A wire network of seven cells at flux 2/5 per square

· · · · · 1 2
· · · 1 1 1 ·
3 3 4 5 1 1 ·
3 · · 6 6 7 ·

Equal digits mark the unit squares of one cell, and thin wires follow the cells' outlines. With f = 2/5 flux quanta per square, bound the lowest eigenvalue λ of (−i d/ds − a)², where a is the vector potential along a wire and junctions are Kirchhoff. In a superconductor, λ sets the Little–Parks shift of Tc.

Bounds are rounded outwards (lower ones down, upper ones up). Percentages come from the printed bounds.

From the picture's lower left corner, the junctions are at A(6, 4), B(6, 3), C(2, 2), D(3, 2), E(2, 1), F(3, 1), G(4, 1), H(5, 1), I(6, 1), J(5, 0). A ring of length P whose flux is δ from an integer costs at least (2πδ/P)². Share out each wire's kinetic energy among rings:

cells enclosed | wires | P | flux | level | share | share×level ≥
1 | AB AD BI DG GH HI | 12 | 12/5 | π²/225 | 1/2 | 0.0219
2 | AB AB′ | 4 | 2/5 | π²/25 | 1/6 | 0.0657
3 | CE CE′ | 8 | 6/5 | π²/400 | 2/3 | 0.0164
5 | DF DG FG | 4 | 2/5 | π²/25 | 1/6 | 0.0657
6 | FG FJ GH HJ | 6 | 4/5 | π²/225 | 1/6 | 0.0073
7 | HI HJ IJ | 4 | 2/5 | π²/25 | 1/6 | 0.0657
3, 4 | CD CE′ DF EF | 10 | 8/5 | 4π²/625 | 1/3 | 0.0210
1, 5, 6 | AB AD BI DF FJ HI HJ | 14 | 18/5 | 4π²/1225 | 1/3 | 0.0107
4, 5, 6 | CD CE DG EF FJ GH HJ | 10 | 8/5 | 4π²/625 | 1/3 | 0.0210
1, 2, 5, 6, 7 | AB′ AD BI DF FJ IJ | 16 | 22/5 | π²/400 | 1/6 | 0.0041

No wire's shares may exceed 1 in all, and each wire collects share×level from every ring through it. The phase θ is for later.

wire | cells beside it | ℓ | θ = 2πf∫x dy | share used | cost per probability
AB | 1, 2 | 1 | −24π/5 | 1 | 0.0219 + 0.0657 + 0.0107 = 0.0983
AB′ | 2 | 3 | −28π/5 | 1/3 | 0.0657 + 0.0041 = 0.0698
AD | 1 | 5 | −32π/5 | 1 | 0.0219 + 0.0107 + 0.0041 = 0.0367
BI | 1 | 2 | −48π/5 | 1 | 0.0219 + 0.0107 + 0.0041 = 0.0367
CD | 4 | 1 | 0 | 2/3 | 0.0210 + 0.0210 = 0.0420
CE | 3, 4 | 1 | −8π/5 | 1 | 0.0164 + 0.0210 = 0.0374
CE′ | 3 | 7 | 4π/5 | 1 | 0.0164 + 0.0210 = 0.0374
DF | 4, 5 | 1 | −12π/5 | 1 | 0.0657 + 0.0210 + 0.0107 + 0.0041 = 0.1015
DG | 1, 5 | 2 | −16π/5 | 1 | 0.0219 + 0.0657 + 0.0210 = 0.1086
EF | 4 | 1 | 0 | 2/3 | 0.0210 + 0.0210 = 0.0420
FG | 5, 6 | 1 | 0 | 1/3 | 0.0657 + 0.0073 = 0.0730
FJ | 6 | 3 | −12π/5 | 1 | 0.0073 + 0.0107 + 0.0210 + 0.0041 = 0.0431
GH | 1, 6 | 1 | 0 | 1 | 0.0219 + 0.0073 + 0.0210 = 0.0502
HI | 1, 7 | 1 | 0 | 1 | 0.0219 + 0.0657 + 0.0107 = 0.0983
HJ | 6, 7 | 1 | −4π | 1 | 0.0073 + 0.0657 + 0.0107 + 0.0210 = 0.1047
IJ | 7 | 2 | −24π/5 | 1/3 | 0.0657 + 0.0041 = 0.0698

The cheapest wire bounds the whole, so λ ≥ 0.0367, set by AD and BI. From above, London's trial state has constant modulus. If its phase winds (3, 0, 1, 1, 0, 1, 0) times around the cells, its loop currents 2πj obey Kirchhoff's equations, with lengths as resistances and winding − flux as the source:

12j₁ − j₂ − 2j₅ − j₆ − j₇ = 3 − 12/5
−j₁ + 4j₂ = −2/5
8j₃ − j₄ = 1 − 6/5
−j₃ + 4j₄ − j₅ = 1 − 2/5
−2j₁ − j₄ + 4j₅ − j₆ = −2/5
−j₁ − j₅ + 6j₆ − j₇ = 1 − 4/5
−j₁ − j₆ + 4j₇ = −2/5

Thus j ≈ (0.02804, −0.09299, −0.00801, 0.13594, −0.04822, 0.01510, −0.08922), and Σj×(right side) ≈ 0.19518. Times 4π², over the total length 33, this gives λ ≤ 0.2335. The windings (3, 0, 1, 0, 0, 1, 0) give the next-lowest value, 0.2425.

Solving on each wire gives an exact count. The levels below k² number Σ⌊kℓ/π⌋ plus the negative pivots of the Hermitian matrix with diagonal Σ cot kℓ and off-diagonals −Σexp(iθ)/sin kℓ.

Here every kℓ is below π, so only the pivots count.

k | pivots, A to J | count
0.3349 | 3.40, 3.35, 4.77, 4.54, 0.630, 3.34, 2.12, 4.26, 2.83, 0.060 | 0
0.335 | 3.40, 3.35, 4.77, 4.54, 0.624, 3.31, 2.05, 4.10, 2.78, −0.263 | 1

The count gives 0.112158 ≤ λ ≤ 0.112225. The rings reach 33% of that upper bound, and London's exceeds it by 108%.

The three methods at this and other fields:

flux f | rings' bound, best shares | λ | London's bound | windings
1/16 | 0.0249 | 0.0408 to 0.0409 | 0.0478 | (1, 0, 0, 0, 0, 0, 0)
1/8 | 0.0252 | 0.0543 to 0.0544 | 0.0720 | (1, 0, 0, 0, 0, 0, 0)
3/16 | 0.0451 | 0.0906 to 0.0907 | 0.134 | (1, 0, 1, 0, 0, 1, 0)
1/4 | 0.0363 | 0.0945 to 0.0946 | 0.133 | (2, 0, 1, 0, 0, 1, 0)
3/8 | 0.0358 | 0.101 to 0.102 | 0.219 | (3, 0, 1, 0, 0, 1, 0)
2/5 | 0.0382 | 0.112158 to 0.112225 | 0.234 | (3, 0, 1, 1, 0, 1, 0)
1/2 | 0.0594 | 0.155 to 0.156 | 0.295 | (3, 0, 2, 0, 1, 1, 0)